Weighted Anderson clusters for the spin-½ Heisenberg bond-alternating chain

Each cell n ∈ ℤ has spins aₙ and bₙ of length ½ (ħ = 1), and

H = Σₙ [aₙ·bₙ − bₙ·aₙ₊₁].

Bound the ground-state energy per cell, e, by sharing each coupling among its copies in a finite cluster, equally and then optimally.

Gaps and percentage ranges come from the printed, rounded bounds, and the ranges are rounded outwards (lower ends down, upper ends up).

If the translates of K add up to H, then e is at least K's lowest level. All bounds are verified and rounded outwards. On the consecutive sites a₁, b₁, a₂, equal shares give

K = a₁·b₁ − b₁·a₂.

For total spin ½, with a₁ + b₁ of length 0 or 1, the matrix is [[−3/4, −√3/4], [−√3/4, 3/4]]. The sectors of K begin at −√3/2 ≈ −0.86603 for total spin ½ (2 multiplets) and 0 for 3/2 (1). So e ≥ −0.867.

On the consecutive sites a₁, b₁, a₂, b₂, a₃ (written a₁…a₃), equal shares give

K = (1/2) (a₁·b₁ + a₂·b₂) − (1/2) (b₁·a₂ + b₂·a₃).

The sectors of K begin at −0.847 for total spin ½ (5 multiplets), −0.476 for 3/2 (4) and 0 for 5/2 (1). The lowest is a root of 256λ⁴ − 224λ² + 29. So e ≥ −0.847.

The lowest multiplet has ⟨a₁·b₁⟩ = −0.72 and ⟨a₂·b₂⟩ = −0.65; ⟨b₁·a₂⟩ = 0.13 and ⟨b₂·a₃⟩ = 0.19. To first order, moving part of a positive coupling to a copy with a higher mean, or of a negative coupling to a copy with a lower mean, raises the level. Optimizing and rounding gives

K = 0.2 a₁·b₁ + 0.8 a₂·b₂ − 0.6 b₁·a₂ − 0.4 b₂·a₃.

The sectors of K begin at −0.8337 for total spin ½, −0.630 for 3/2 and 0 for 5/2. The lowest is a root of 1000λ⁴ + 500λ³ − 810λ² − 357λ + 72. So e ≥ −0.8337. This cluster's −0.8334 in the table below uses the shares before rounding.

Matrix-product states of bond dimension χ give e ≤ −0.781 (χ = 2), −0.82431 (χ = 4) and −0.824516 (χ = 8 to 48). For 13 of the 24 clusters tried, picked by their results, the table has the lower bound with equal shares, that level's total spin, and the bound with optimized shares. A gap is the distance to −0.824516 as a fraction of |e| ≈ 0.824516.

cluster | spins | states | equal shares | total spin | gap | optimized | gap | time
a₁b₁a₂ | 3 | 8 | −0.867 | ½ | 5.2% | −0.867 | 5.2% | 0.01 s
a₁…b₂ | 4 | 16 | −0.867 | 0 | 5.2% | −0.867 | 5.2% | 0.01 s
a₁…a₃ | 5 | 32 | −0.847 | ½ | 2.7% | −0.8334 | 1.1% | 0.02 s
b₁…a₄ | 6 | 64 | −0.8319 | 1 | 0.90% | −0.8276 | 0.37% | 0.01 s
a₁…a₄ | 7 | 128 | −0.840 | ½ | 1.9% | −0.8264 | 0.23% | 0.04 s
b₁…a₅ | 8 | 256 | −0.8314 | 0 | 0.83% | −0.8263 | 0.22% | 0.08 s
a₁…a₅ | 9 | 512 | −0.836 | ½ | 1.4% | −0.82508 | 0.068% | 0.1 s
b₁…a₆ | 10 | 1024 | −0.8293 | 1 | 0.58% | −0.82476 | 0.030% | 0.2 s
a₁…a₆ | 11 | 2048 | −0.8335 | ½ | 1.1% | −0.82471 | 0.024% | 0.3 s
b₁…a₇ | 12 | 4096 | −0.8288 | 0 | 0.52% | −0.82468 | 0.020% | 0.6 s
a₁…a₇ | 13 | 8192 | −0.8320 | ½ | 0.91% | −0.824612 | 0.012% | 0.9 s
a₁…b₇ | 14 | 16384 | −0.8335 | 0 | 1.1% | −0.824612 | 0.012% | 4 s
b₁…a₈ | 14 | 16384 | −0.8283 | 1 | 0.46% | −0.824575 | 0.0072% | 3 s

So −0.824575 ≤ e ≤ −0.824516. The lower bound comes from the row b₁…a₈, by a separate certificate that is not printed. Optimized, b₁…a₄ already beats the −0.8283 of 14 spins with equal shares. On a₁…a₆ optimizing gains 0.00879. With the rest kept equal, reweighting aₙ·bₙ alone recovers 75% of the unrounded gain; bₙ·aₙ₊₁ alone, 32% (separate gains need not add up).

On b₁…a₈, the rounded shares below, listed from left to right, prove e ≥ −0.82465. This cluster's −0.824575 in the table above uses the shares before rounding. At the optimum, some state of the lowest level gives all copies of a term one mean. The means are uncertified.

term | copies' means at equal shares | new shares | common mean at the optimum | trial state
aₙ·bₙ | −0.67, −0.70, −0.70, −0.70, −0.70, −0.67 | 0.07, 0.17, 0.26, 0.25, 0.18, 0.07 | −0.692 | −0.692
bₙ·aₙ₊₁ | 0.18, 0.12, 0.12, 0.12, 0.12, 0.12, 0.18 | −0.04, −0.12, −0.21, −0.25, −0.22, −0.12, −0.04 | 0.133 | 0.133

The classical energy is −0.5, so fluctuations deepen it by 64.9 to 65.0%. Linear spin-wave theory gives −0.6896, above [−0.824575, −0.824516].

With coupling J on bₙ·aₙ₊₁, the cluster a₁…a₃ has these rounded best shares. The upper bounds use χ ≤ 16.

J | equal-share bound | shares of aₙ·bₙ | bₙ·aₙ₊₁ | e ≥ | e ≤
−0.25 | −0.7580 | 0.05, 0.95 | −0.15, −0.1 | −0.75595 | −0.75551
−0.5 | −0.7789 | 0.1, 0.9 | −0.3, −0.2 | −0.7730 | −0.7708
−1.5 | −0.936 | 0.25, 0.75 | −0.75, −0.75 | −0.921 | −0.900
−2 | −1.037 | 0.25, 0.75 | −1.25, −0.75 | −1.018 | −0.991